Shooting with a truncated series for a quadratic-plus-quartic potential in three dimensions

(a) A particle in three dimensions has H = −∇² + V with V = r⁴/20 + 2r² (ħ²/2m = 1). E₀ is its lowest energy. Enclose E₀ with a few terms of a Taylor series.
(b) E₀ is its lowest energy with angular momentum ℓ = 1. The rest is as in (a).
(c) E₀ is its lowest energy with angular momentum ℓ = 2. The rest is as in (a).

Bounds are rounded outwards (lower ones down, upper ones up). Gaps and percentages come from the rounded numbers as printed.

(a) The ground state has no node, so work among radial states. Here ∇²ψ = ψ″ + 2ψ′/r, with weight r².

Solve (H − E)Pφ = 0 by a series P = Σcₙrⁿ with c₀ = 1, and cut it off, leaving (H − E)Pφ = Rφ. If P > 0 and R ≥ 0, Barta's inequality gives E₀ ≥ E. If R ≤ 0 up to a first zero of P, then Pφ cut off there is a trial state, and E₀ ≤ E.

With E = 17/4 and φ = e^(−3r²/4), n(n + 1)cₙ = (3n − 23/4)cₙ₋₂ − (1/4)cₙ₋₄ + (1/20)cₙ₋₆. So c₂ = (1/4)/6 = 1/24 and c₄ = (25/96 − 1/4)/20 = 1/1920. Stopping there,
  P = r⁴/1920 + r²/24 + 1 > 0
  R = r⁸/38400 + r⁶/512 + 353r⁴/7680 ≥ 0
so E₀ ≥ 17/4 = 4.25.

With E = 9/2 and φ = e^(−3r²/4), n(n + 1)cₙ = (3n − 6)cₙ₋₂ − (1/4)cₙ₋₄ + (1/20)cₙ₋₆. So c₂ = 0/6 = 0 and c₄ = (−1/4)/20 = −1/80. Stopping there,
  P(4) = 1 − 16/5 < 0
  −R = r⁸/1600 − r⁶/320 + r⁴/10 = (1/1600)r⁴(r² − 5/2)² + 123r⁴/1280 ≥ 0 up to r = 4
so E₀ ≤ 9/2 = 4.5.

So 4.250 ≤ E₀ ≤ 4.500, a gap of 5.8% of the zero-point energy. Numerically (uncertified) E₀ ≈ 4.3323. On the same scale the lower bound misses it by 1.9%, and the upper by 3.9%.

(b) Writing ψ = rYf(r), with Y a spherical harmonic, makes f a radial function in 5 dimensions, with ∇²f = f″ + 4f′/r and weight r⁴.

With E = 71/10 and φ = e^(−3r²/4), n(n + 3)cₙ = (3n − 28/5)cₙ₋₂ − (1/4)cₙ₋₄ + (1/20)cₙ₋₆. So c₂ = (2/5)/10 = 1/25 and c₄ = (32/125 − 1/4)/28 = 3/14000. Stopping there,
  P = 3r⁴/14000 + r²/25 + 1 > 0
  R = 3r⁸/280000 + 109r⁶/56000 + 1493r⁴/35000 ≥ 0
so E₀ ≥ 71/10 = 7.1.

With E = 15/2 and φ = e^(−3r²/4), n(n + 3)cₙ = (3n − 6)cₙ₋₂ − (1/4)cₙ₋₄ + (1/20)cₙ₋₆. So c₂ = 0/10 = 0 and c₄ = (−1/4)/28 = −1/112. Stopping there,
  P(4) = 1 − 16/7 < 0
  −R = r⁸/2240 − r⁶/448 + 2r⁴/35 = (1/2240)r⁴(r² − 5/2)² + 487r⁴/8960 ≥ 0 up to r = 4
so E₀ ≤ 15/2 = 7.5.

So 7.10 ≤ E₀ ≤ 7.50, a gap of 5.5% of the height above the bottom of the well. Numerically (uncertified) E₀ ≈ 7.277. On the same scale the lower bound misses it by 2.4%, and the upper by 3.1%.

(c) Writing ψ = r²Yf(r), with Y a spherical harmonic, makes f a radial function in 7 dimensions, with ∇²f = f″ + 6f′/r and weight r⁶.

With E = 29/3 and φ = e^(−3r²/4), n(n + 5)cₙ = (3n − 31/6)cₙ₋₂ − (1/4)cₙ₋₄ + (1/20)cₙ₋₆. So c₂ = (5/6)/14 = 5/84 and c₄ = (205/504 − 1/4)/36 = 79/18144. Stopping there,
  P = 79r⁴/18144 + 5r²/84 + 1 > 0
  R = 79r⁸/362880 + 137r⁶/72576 + 49531r⁴/544320 ≥ 0
so E₀ ≥ 29/3 > 9.66.

With E = 21/2 and φ = e^(−3r²/4), n(n + 5)cₙ = (3n − 6)cₙ₋₂ − (1/4)cₙ₋₄ + (1/20)cₙ₋₆. So c₂ = 0/14 = 0 and c₄ = (−1/4)/36 = −1/144. Stopping there,
  P(5) = 1 − 625/144 < 0
  −R = r⁸/2880 − r⁶/576 + r⁴/30 = (1/2880)r⁴(r² − 5/2)² + 359r⁴/11520 ≥ 0 up to r = 5
so E₀ ≤ 21/2 = 10.5.

So 9.66 ≤ E₀ ≤ 10.50, a gap of 8.2% of the height above the bottom of the well. Numerically (uncertified) E₀ ≈ 10.265. On the same scale the lower bound misses it by 5.9%, and the upper by 2.3%.